Is there a gap in a qutrit chain with the moves 01 ↔ 10 and 12 ↔ 21?

Each site of an infinite chain has the states |0⟩, |1⟩, |2⟩, and H = Σhᵢ, where hᵢ acts on 2 consecutive sites as P₁ + P₂ + 2P₃, with orthogonal projectors on
P₁: |01⟩ − |10⟩
P₂: |12⟩ − |21⟩
P₃: the span of |02⟩, |20⟩
Bound Δ, the infimum of the positive spectrum over all finite defects and domain walls between zero-energy states.

Lower bounds on the levels εₘ are rounded down.

The moves conserve the counts N(1) and N(2). Up to period 3, the repeating patterns on which no term acts are 0, 1 and 2.

On 3 sites, h₁+h₂ splits the strings on which it acts into connected classes:
001 010 100 (and 3 more with this spectrum): [[1,−1,0], [−1,2,−1], [0,−1,1]]/2, eigenvalues 0, 1/2, 3/2
002 (and 3 more with this spectrum): 2
012 021 102 (and 1 more with this spectrum): [[2,−1,−1], [−1,5,0], [−1,0,5]]/2, characteristic polynomial (2x − 5)(2x² − 7x + 4), eigenvalues (7 − √17)/4, 5/2, (7 + √17)/4
020 (and 1 more with this spectrum): 4

Lower bounds. Let εₘ be the least nonzero level of m consecutive terms with open ends. Terms more than 1 apart commute, so their products are ≥ 0, and ‖h‖ ≤ 2. Squaring the block and adding its translates, as Knabe did, then gives Δ ≥ (mεₘ − 2)/(m − 1), which no length below makes positive. A semidefinite program also looks for a γ for which H² − γH splits into positive m-term pieces and positive distant products, so Δ ≥ γ.
m | largest matrix | εₘ ≥ | in the class of | unknowns in the program | γ | seconds
2 | 3 | 1/2 | 001 | 4 | none | 0.01
3 | 6 | 0.2928 | 0001 | 30 | none | 0.03
4 | 10 | 0.1909 | 00001 | 170 | none | 0.07
5 | 20 | 0.1339 | 000001 | – | not run | 0.07
6 | 35 | 0.0990 | 0000001 | – | not run | 0.2
7 | 70 | 0.0761 | 00000001 | – | not run | 0.5

Upper bounds. H maps a finite defect in such patterns only to other shapes and positions of it, and any positive level among these is at least Δ (z is the Bloch phase per step, tried at ±1). A search of hundreds of defects for low levels gave these examples:
- …000 222… cannot move. On it H = 2.
- …000 1 000… only hops, in steps of 1. On it 2H = 2 − z − z⁻¹. Its rank is 0 at z = 1 but 1 at z = −1. So a band rises continuously from zero, as about 0.50 times the squared change in wave number.

Hence Δ = 0, and no block of any length could give a positive bound.